Relaxation rate of a facilitated spin chain with additive rates

In equilibrium the sites of an infinite chain independently hold 0 or 1, with probabilities 1/3 and 2/3. Site i is redrawn at a rate equal to the number of the sets {i − 1, i + 1}, {i − 1, i + 2}, {i + 1, i + 2} and {i + 1, i + 3} that hold only 1's. Bound the generator's gap Δ.

All bounds are rounded outwards (lower ones down, upper ones up). The percentage width comes from the printed bounds.

Minus the generator is H = Σhᵢ, where hᵢ = g(1 − average over site i), and the rate g depends on the context, which is written with a dot for that site. A site with 111 on its right is always mobile, so that string can spread to free any site, and only constants are invariant.

On 2 free sites (in parentheses) between fixed ones, the slowest blocks of H are
0(00,01,10,11)101: [[2,−2,0,0], [−1,3,0,−2], [0,0,4,−4], [0,−1,−2,3]]/3, characteristic polynomial x(3x − 4)(3x² − 8x + 3), eigenvalues 0, (4 − √7)/3, 4/3, (4 + √7)/3
0(00,01,10,11)110: [[2,−2,0,0], [−1,5,0,−4], [0,0,6,−6], [0,−2,−3,5]]/3, characteristic polynomial x(9x³ − 54x² + 89x − 36), eigenvalues 0, 0.603, 1.89, 3.50
0(01,10,11)010 (and 2 more with this spectrum): [[2,0,−2], [0,2,−2], [−1,−1,2]]/3, eigenvalues 0, 2/3, 4/3
1(00,01,10,11)100: [[2,0,−2,0], [0,6,0,−6], [−1,0,3,−2], [0,−3,−1,4]]/3, characteristic polynomial x(9x³ − 45x² + 58x − 18), eigenvalues 0, 0.458, 1.38, 3.16
1(01,10,11)010 (and 1 more with this spectrum): [[4,0,−4], [0,2,−2], [−2,−1,3]]/3, characteristic polynomial x(9x² − 27x + 16), eigenvalues 0, (9 − √17)/6, (9 + √17)/6

On 3 free sites, the slowest blocks of H are
0(000,001,010,011,100,101,110,111)101: [[2,−2,0,0,0,0,0,0], [−1,3,0,−2,0,0,0,0], [0,0,6,−4,0,0,−2,0], [0,−1,−2,7,0,0,0,−4], [0,0,0,0,4,−2,−2,0], [0,0,0,0,−1,7,0,−6], [0,0,−1,0,−1,0,6,−4], [0,0,0,−2,0,−3,−2,7]]/3, characteristic polynomial x(243x⁷ − 3402x⁶ + 19062x⁵ − 55296x⁴ + 89223x³ − 79166x² + 34852x − 5496), eigenvalues 0, 0.329, 1.06, 1.39, 1.58, …
0(001,010,011,101,110,111)010 (and 1 more with this spectrum): [[2,0,−2,0,0,0], [0,2,−2,0,0,0], [−1,−1,4,0,0,−2], [0,0,0,4,0,−4], [0,0,0,0,2,−2], [0,0,−1,−2,−1,4]]/3, characteristic polynomial x(3x − 2)(27x⁴ − 144x³ + 252x² − 164x + 32), eigenvalues 0, 0.342, 2/3, 0.832, 1.68, …

Upper bounds. A test function Σₓe^(ikx)uₓ gives Δ ≤ f/S, its Dirichlet form over its variance, per site. Below, [w] is 1 where the string w occurs and 0 elsewhere. For u = [000000] at k = 0, f sums probability × rate × |change|² over one direction of each move that contributes: 00000(1→0)101 8/19683 × 1/3 × 1; 00000(1→0)110 8/19683 × 1/3 × 1; 00000(1→0)111 16/19683 × 2/3 × 1. S is the Fourier sum of the covariances at all distances, and both come from unrounded values. The best few distinct bounds from each length of string, with k the best multiple of π/2 or π/3 for each u:
u | mean | covariance at distance 0, 1, … | k | S | f | Δ ≤
[0] | 1/3 | 2/9 | 0 | 2/9 | 32/81 | 16/9
[00] | 1/9 | 8/81, 2/81 | 0 | 4/27 | 8/81 | 2/3
[10] | 2/9 | 14/81, −4/81 | π | 22/81 | 104/243 | 52/33
[000] | 1/27 | 26/729, 8/729, 2/729 | 0 | 46/729 | 16/729 | 8/23
[100] | 2/27 | 50/729, −4/729, −4/729 | π/2 | 58/729 | 56/729 | 28/29
[0000] | 1/81 | 80/6561, 26/6561, 8/6561, 2/6561 | 0 | 152/6561 | 16/2187 | 6/19
[00000] | 1/243 | 242/59049, 80/59049, 26/59049, 8/59049, … | 0 | 158/19683 | 16/6561 | 24/79
[000000] | 1/729 | 0.00137, 0.000455, 80/531441, 26/531441, … | 0 | 1444/531441 | 16/19683 | 108/361
Optimizing u on 2, 3, 7, 9 sites (2, 4, 64, 256 parameters, 0.4 s) gives Δ ≤ 2/3, 0.336, 0.204, 0.184 at k = 0.

Lower bounds. Let εₘ be the least nonzero level of m consecutive terms with the worst fixed boundary. Terms more than 3 apart commute, so their products are ≥ 0, and ‖h‖ ≤ 4. Squaring the block and adding its translates, as Knabe did, then gives Δ ≥ (mεₘ − 3² × 4)/(m − 3), which no length below makes positive. More flexibly, a semidefinite program makes Σᵢⱼhᵢhⱼ/(m − |i − j|) − γΣhᵢ/m + Y⊗1 − 1⊗Y ≥ 0 on the block, where Y acts on the excited states of m − 1 terms, within each class of strings that they connect. Over all translates Y cancels and only distant products are missing, so H² ≥ γH and Δ ≥ γ.
m | largest matrix | εₘ ≥ | that boundary | unknowns in Y | γ | seconds
4 | 16 | 0.2528 | 0…010 | 290 | fails (≈ −0.00061) | 0.1
5 | 32 | 0.2183 | 0…010 | 1272 | 0.107 | 1
6 | 64 | 0.1991 | 0…010 | 5325 | 0.125 | 33
7 | 128 | 0.1886 | 0…010 | – | not run | 0.07
8 | 256 | 0.1812 | 0…010 | – | not run | 0.4

What mattered at m = 5. Each version of that inequality is limited by a worst block state (uncertified), whose products at distance 0, 1, … add up to about the best γ, in units of its energy. With Y = 0 it has 28, 36, 15, 12, 9% of its energy on successive terms, whereas Y forces equal shares.
version | % of its energy in the leading contexts | products by distance | γ
Y = 0 | 0·111: 66, 0·101: 13, 0·110: 13, 1·011: 4, the rest: 4 | 1.752, −1.245, −0.233, −0.502, 0.026 | none
no products beyond distance 3 | 0·111: 58, 0·110: 19, 0·101: 14, 1·011: 4, the rest: 5 | 1.6511, −1.1725, −0.2294, −0.2120 | 0.0371
full | 0·111: 61, 0·110: 19, 0·101: 14, 1·011: 3, the rest: 3 | 1.644, −1.242, −0.148, −0.174, 0.028 | 0.107

So 0.125 ≤ Δ ≤ 0.184, a width of 32% of the upper bound.